Barta bounds for the 1sσ level of OB¹²⁺ at R = 0.5

An electron in ℝ³ has H = −½Δ − 8/r_A − 5/r_B in atomic units, with A and B fixed 0.5 apart. With ξ = (r_A+r_B)/0.5 and η = (r_B−r_A)/0.5, 1sσ is f(ξ)g(η), where f has no node and g has no node. We enclose its energy E without any integral.

Bounds are rounded outwards (lower ones down, upper ones up). Gaps come from the printed bounds.

The atomic ψ = exp(−8r_A) has Hψ/ψ = −32 − 5/r_B, which has no floor. With both cusps, exp(−8r_A − 5r_B) has Hψ/ψ = −89/2 − 40cos θ, where AB subtends θ at the electron, so −169/2 ≤ E ≤ −9/2.

For E = −8p², 2r_Ar_B(H−E) acts on fg as the sum of
X = −(ξ²−1)∂² − 2ξ∂ + p²(ξ²−1) − 6.5ξ and Y = −(1−η²)∂² + 2η∂ + p²(1−η²) − 1.5η.
X's lowest eigenvalue α and Y's lowest β grow with p and cancel at 1sσ, so α + β ≥ 0 at some p proves E ≥ −8p². By Barta's inequality they lie within the ranges of Xf/f and Yg/g for positive trial functions.

From below, take p = 2.32, t = (ξ−1)/(ξ+1) in [0,1), and f = (ξ+1)^(0.41) e^(−2.32ξ)h(t). Then Xf/f has the term (4.64×1.41 − 6.5)ξ ≥ 0.0424, and the rest is −2.3124 − 0.1681t − [t(1−t)²h″ + (1 − 10.46t + 0.18t²)h′]/h. Put h = exp(∫v dt) with v = 0.02. That makes the rest
−2.3324 + 0.0407t − 0.0028t² − 0.0004t³,
which runs from −2.3324 at t = 0 to −2.2949 at 1. Adding the ξ term's 0.0424, α ≥ −2.290.
Put g = exp(∫v dη) with v = 1.25 + 1.16η − 0.5η². Then Yg/g = 5.3824 − 1.5η − 5.3824η² − (1−η²)(2.7225 + 1.9η + 0.0956η² − 1.16η³ + 0.25η⁴) + 2η(1.25 + 1.16η − 0.5η²)
= 2.6599 − 0.9η − 0.4355η² + 2.06η³ − 0.1544η⁴ − 1.16η⁵ + 0.25η⁶,
whose turning and end values are 2.3200 at η = −1, 2.3103 at −0.96, 2.8385 at −0.33, 2.3092 at 0.58, 2.3458 at 0.88 and 2.3200 at 1. So β ≥ 2.309, α + β ≥ 0.019, and E ≥ −8(2.32)² ≥ −43.06. Here and below, coefficients are shown rounded, but each step and value uses the exact ones.

From above, take p = 2.295, and f = (ξ+1)^(0.416) e^(−2.295ξ)h(t). Then Xf/f has the term (4.59×1.416 − 6.5)ξ ≤ −0.00056, and the rest is −2.3254 − 0.1731t − [t(1−t)²h″ + (1 − 10.348t + 0.168t²)h′]/h. Put h = exp(∫v dt) with v = 0.017. That makes the rest
−2.3424 + 0.0026t − 0.0023t² − 0.0003t³,
whose turning and end values are −2.3424 at t = 0, −2.3418 at 0.51 and −2.3424 at 1. Adding the ξ term's −0.00056, α ≤ −2.342.
Put g = exp(∫v dη) with v = 1.54 + 0.572η − 0.198η². Then Yg/g = 5.2670 − 1.5η − 5.2670η² − (1−η²)(2.9436 + 1.3658η − 0.2827η² − 0.2265η³ + 0.0392η⁴) + 2η(1.54 + 0.572η − 0.198η²)
= 2.3234 + 0.2142η − 0.8968η² + 1.1963η³ − 0.3219η⁴ − 0.2265η⁵ + 0.0392η⁶,
whose turning and end values are −0.0400 at η = −1, 2.3395 at 0.18, 2.3292 at 0.53, 2.3386 at 0.86 and 2.3280 at 1. So β ≤ 2.340, α + β ≤ −0.002, and E ≤ −8(2.295)² ≤ −42.13.

At p = 2.32, α's floor −2.290 becomes −2.44 without the coefficient 0.02. At p = 2.32, β's floor 2.309 becomes −0.18 without the coefficient 1.25, 0.00 without the coefficient 1.16 and 1.32 without the coefficient −0.5. Without (ξ+1)^(0.41), Xf/f would fall like −1.86ξ and give no bound.

Tuning p and the polynomials in the two exponents, of the listed degrees in t and η, gives these bounds on E. It starts from a fit to the finite-difference results below. The slack is how far the floors lie under α and β at the true p.
degrees | lower | upper | gap/(−E) | slack under α, β | time
0, 0 | −124 | −27 | 229% | 0.2, 4 | 4 ms
0, 1 | −84.6 | −41.1 | 103% | 0.2, 2 | 40 ms
1, 2 | −45.3 | −41.9 | 8.0% | 0.0002, 0.3 | 90 ms
1, 3 | −42.76 | −42.16 | 1.4% | 0.0002, 0.05 | 80 ms
2, 4 | −42.43 | −42.30 | 0.31% | 3×10⁻⁶, 0.009 | 80 ms
3, 6 | −42.379 | −42.334 | 0.11% | <10⁻⁶, 0.003 | 0.1 s
4, 8 | −42.3605 | −42.3527 | 0.018% | <10⁻⁶, 0.0005 | 0.2 s

Finite differences, uncertified, give E ≈ −42.3565 and α = −β ≈ −2.327. At degree 3, the best Yg/g touches its floor at −0.96 (weight 0.03), 0.58 (weight 0.60) and 1.00 (weight 0.37), the weights being the Lagrange multipliers of the search for the highest floor. As a distribution these have ⟨η⟩ = 0.69 and ⟨η²⟩ = 0.60, against the true 0.69 and 0.59.